The π–π dispersion coefficient between 1,3,2-diazaborole and [3]dendralene

1,3,2-Diazaborole, C₂H₅BN₂, is the planar ring NH–BH–NH–CH–CH, numbered 1 to 5 in that order. The ring atoms lie on a circle in the yz plane, with z pointing from its centre to B2 and numbers increasing from +z towards +y, and outside bonds are radial. Its bonds, and their symmetric copies, are N1–B2 = 1.43, N3–C4 = 1.39, C4–C5 = 1.37, N–H = 1.01, B–H = 1.19 and C–H = 1.09 Å. It is described by 6 π electrons (30 more are frozen) in 5 orbitals: π₁² π₂² π₃² of Hartree–Fock (RHF) in cc-pVDZ, and the 2 virtual π combinations closest to the STO-3G space.

[3]Dendralene, C₆H₈, is the planar all-trans zigzag CH₂–CH–C(CH₂)–CH–CH₂, numbered 1 to 5 in that order, with C6 on C3. Its chain bonds lie in the yz plane at ±30° to +y, with the even atoms towards +z, and all its angles are 120°. Its bonds, and their symmetric copies, are C1–C2 = 1.35, C2–C3 = 1.50, C3–C6 = 1.36 and C–H = 1.09 Å. It is described by 6 π electrons (38 more are frozen) in 6 orbitals: π₁² π₂² π₃² of Hartree–Fock (RHF) in cc-pVDZ, and the 3 virtual π combinations closest to the STO-3G space.

Each is in the lowest totally symmetric singlet state of its Coulomb Hamiltonian, whose rounded integrals define a finite-basis problem. Let s and ω be the squared transition dipoles along an axis i and the excitation energies of 1,3,2-diazaborole, s′ and ω′ those of [3]dendralene along j, and X_ij = Σss′/(ω + ω′). Bound the dispersion energy −C₆/R⁶ in atomic units from moments of the two spectra. Bounds are rounded outwards. Widths are taken from the printed bounds; other table entries, intermediate steps and diagnostics use unrounded values.

As exceptions, the intervals for C₆, the geometric mean and Tang's rule come from other printed intervals. So does any percentage after “at least”, which is rounded down.

In each energy, 1/(ω + ω′) has derivatives of alternating sign. So Gauss's rule from k Lanczos steps (a₁ is the mean ω, b₁ its spread) bounds X from below, and Radau's, with one more line at the gap Δ, from above. The ground states and gaps come from untimed diagonalizations, and are then verified. Each row gives a spectrum's main excitation, its moments, and both rules as strengths at energies (π orbitals give no dipole along x):
spectrum | largest part | Δ | Σs | a₁ | b₁ | Radau, k = 1 | a₂ | Gauss, k = 2
1,3,2-diazaborole, y | 60% π₃ → π₄ | 0.384 | 3.370 | 0.4804 | 0.0648 | 1.049 at 0.3840, 2.321 at 0.5240 | 0.7625 | 3.216 at 0.4662, 0.154 at 0.7766
1,3,2-diazaborole, z | 47% π₃ → π₅ | 0.375 | 2.328 | 0.4628 | 0.0700 | 0.905 at 0.3750, 1.423 at 0.5187 | 0.8928 | 2.271 at 0.4517, 0.057 at 0.9039
[3]dendralene, y | 45% π₂ → π₄ | 0.315 | 4.079 | 0.4228 | 0.0472 | 0.657 at 0.3150, 3.422 at 0.4435 | 0.7881 | 4.014 at 0.4168, 0.065 at 0.7941
[3]dendralene, z | 29% π₃ → π₆ | 0.332 | 2.985 | 0.5023 | 0.0871 | 0.618 at 0.3320, 2.366 at 0.5468 | 0.5597 | 1.959 at 0.4393, 1.025 at 0.6227

The gaps alone give X_yy ≤ 3.370×4.079/(0.384 + 0.315) ≈ 19.7, and the means give X_yy ≥ 3.370×4.079/(0.4804 + 0.4228) ≈ 15.2. The two-line Radau spectra give X_yy ≤ 1.049×0.657/0.6990 + 1.049×3.422/0.8275 + 2.321×0.657/0.8390 + 2.321×3.422/0.9675 ≈ 15.4, and the Gauss ones X_yy ≥ 3.216×4.014/0.8830 + 3.216×0.065/1.2603 + 0.154×4.014/1.1934 + 0.154×0.065/1.5707 ≈ 15.3. Averaged over orientations, C₆ = ⅔(X_yy + X_yz + X_zy + X_zz).
k | Lanczos ms | X_yy | X_yz | X_zy | X_zz | C₆ | width/middle
1 | 0.6 | [15.22, 15.36] | [10.23, 10.38] | [10.72, 10.83] | [7.19, 7.31] | [28.90, 29.26] | 1.2%
2 | 0.9 | [15.3120, 15.3183] | [10.3479, 10.3554] | [10.7907, 10.7980] | [7.2820, 7.2891] | [29.155, 29.174] | 0.065%
3 | 1 | [15.3166, 15.3171] | [10.3540, 10.3544] | [10.7967, 10.7972] | [7.28804, 7.28837] | [29.1702, 29.1714] | 0.0041%

From k = 2, taking only 1,3,2-diazaborole to k = 3 closes 57% of the unrounded width, and taking only [3]dendralene there closes 38%.

At a fixed orientation, the pair of axes along the separation (listed first) counts four times and each transverse pair once. For example:
axes of 1,3,2-diazaborole | parallel axes of [3]dendralene | C₆ | k = 3
x, y, z | x, y, z | X_yy + X_zz | [22.6046, 22.6055]
x, y, z | x, z, y | X_yz + X_zy | [21.1507, 21.1516]
x, y, z | z, x, y | X_zy | [10.7967, 10.7972]
x, y, z | y, x, z | X_zz | [7.28804, 7.28837]
z, x, y | x, y, z | X_yz | [10.3540, 10.3544]
z, x, y | x, z, y | X_yy | [15.3166, 15.3171]
z, x, y | z, x, y | X_yy + 4X_zz | [44.4687, 44.4706]

With up to 14 steps, the like pairs' coefficients are C in [23.059, 23.060] (1,3,2-diazaborole) and C′ in [36.920, 36.921] ([3]dendralene). Their geometric mean, [29.177, 29.179], is an upper bound by Cauchy–Schwarz, and is at least 0.019% too high. With the mean polarizabilities α in [8.1480, 8.1481] and α′ in [10.569, 10.570], Tang's rule 2CC′/(Cα′/α + C′α/α′) gives [29.168, 29.170], at least 0.00068% too low.